Local energies of the spin-3/2 XXZ chain with rhombic anisotropy

Each site n ∈ ℤ has a spin Sₙ of length 3/2 (ħ = 1), and

H = Σₙ [−(SˣₙSˣₙ₊₁ + SʸₙSʸₙ₊₁) − 2 SᶻₙSᶻₙ₊₁ − [(Sˣₙ)² − (Sʸₙ)²]].

Bound the ground-state energy per site, e, by Barta's inequality with Jastrow functions.

Bounds are rounded outwards (lower ones down, upper ones and ⟨H⟩ up). Gaps come from the printed bounds.

No off-diagonal element in the z basis is positive. The ground state is then nonnegative, so for any ψ > 0, e is an average of the local energy Hψ/ψ per site over configurations, and at least its minimum. For spins of length s and z component m, put ψ = φ Π √binomial(2s, s + m). A step from m to m ± 1 then contributes s ∓ m in place of a square root. Single and double arrows are m = ±½ and ±3/2.

For φ = 1 the local energy is −7.5 on the repeated pattern ⇑, −3.5 on ↑, −5 on ⇑↑, −3 on ⇑⇓ and −35/6 on ⇑⇑↑, and a search of all patterns finds nothing lower than −7.5.

For φ = Πₙ u^((Sᶻₙ)²), lowering Sᶻₙ and raising Sᶻₙ₊₁ multiplies φ by u^(−2Sᶻₙ + 2Sᶻₙ₊₁ + 2); lowering Sᶻₙ twice, by u^(−4Sᶻₙ + 4) (with the values before the move).

pattern | local energy | at u = 4/3
⇑ | −4.5 − 3u⁻² | −6.1875
↑ | −0.5 − 3u² | −5.8333
⇑↑ | −3 − 1.5u⁻² − 0.5u² | −4.7326
⇑↓ | 1.5 − 4.5u⁻² − 0.5u² | −1.9201
⇑⇑↑ | −3.5 − 2u⁻² − (1/3)u² | −5.2176

Each piece of the local energy depends on at most two consecutive spins, so a configuration is a path through overlapping words, and the lowest is a cycle. The table shows a few, including the lowest from a search of them all, the pattern ⇑, so e ≥ −6.1875.

For φ = Πₙ u^((Sᶻₙ)²) v^(2 SᶻₙSᶻₙ₊₁), lowering Sᶻₙ and raising Sᶻₙ₊₁ multiplies φ by u^(−2Sᶻₙ + 2Sᶻₙ₊₁ + 2) v^(−2Sᶻₙ₋₁ + 2Sᶻₙ − 2Sᶻₙ₊₁ + 2Sᶻₙ₊₂ − 2); lowering Sᶻₙ twice, by u^(−4Sᶻₙ + 4) v^(−4Sᶻₙ₋₁ − 4Sᶻₙ₊₁).

pattern | local energy | at u = 13/10, v = 12/11
⇑ | −4.5 − 3u⁻²v⁻¹² | −5.1248
↑ | −0.5 − u²v⁻⁴ − 2u²v⁻² | −4.5334
⇑↑ | −1.5 − 1.5(u⁻²v⁻⁴ + v²) − 0.5u²v⁻¹² | −4.2092
⇑↓ | 1.5 − 1.5u⁻²v⁴ − 3u⁻²v⁶ − 0.5u²v¹² | −5.1497
↑↓ | 0.5 − 2v² − u²v⁴ − 0.5u⁴v⁻⁶ | −5.1210

With words of four spins, the search finds no cycle below the pattern ⇑↓, so e ≥ −5.1497.

A matrix-product state of bond dimension 16 gives e ≤ −4.7829. Each row below optimizes one factor for every product of z components of its type and of even degree. The factors printed above were simplified, so a row of the same type can do better. A gap is the distance to −4.7829 as a fraction of |e| ≈ 4.7829.

products | factors | e ≥ | gap | some lowest patterns | ⟨H⟩ in ψ | time
one site | 1 | −6.106 | 28% | ⇑, ↑ | −3.484 | 0.01 s
pairs, distance ≤ 1 | 2 | −5.127 | 7.2% | ⇑, ⇑↓, ↑↓ | −4.104 | 0.01 s
pairs, distance ≤ 2 | 3 | −4.951 | 3.5% | ⇑, ↑↓, ⇑⇑↓ | −4.203 | 0.03 s
pairs, distance ≤ 3 | 4 | −4.921 | 2.9% | ⇑, ⇑⇑↓, ↑↑↓ | not computed | 0.5 s
degree ≤ 4, distance ≤ 2 | 12 | −4.848 | 1.4% | ⇑, ↑, ↓ | −4.314 | 0.5 s
degree ≤ 4, distance ≤ 3 | 23 | −4.814 | 0.65% | ⇑, ⇓, ⇑↓ | not computed | 3 s

So local energies and that state give −4.814 ≤ e ≤ −4.7829. The lower bound comes from the optimized factors of the row “degree ≤ 4, distance ≤ 3”, by a separate certificate that is not printed. For comparison, locally translation-invariant density matrices on four spins give e ≥ −4.7914 (0.8 s), a gap of 0.0085, which is 3.7 times narrower than the 0.0311 of local energies. Altogether, with those density matrices, −4.7914 ≤ e ≤ −4.7829.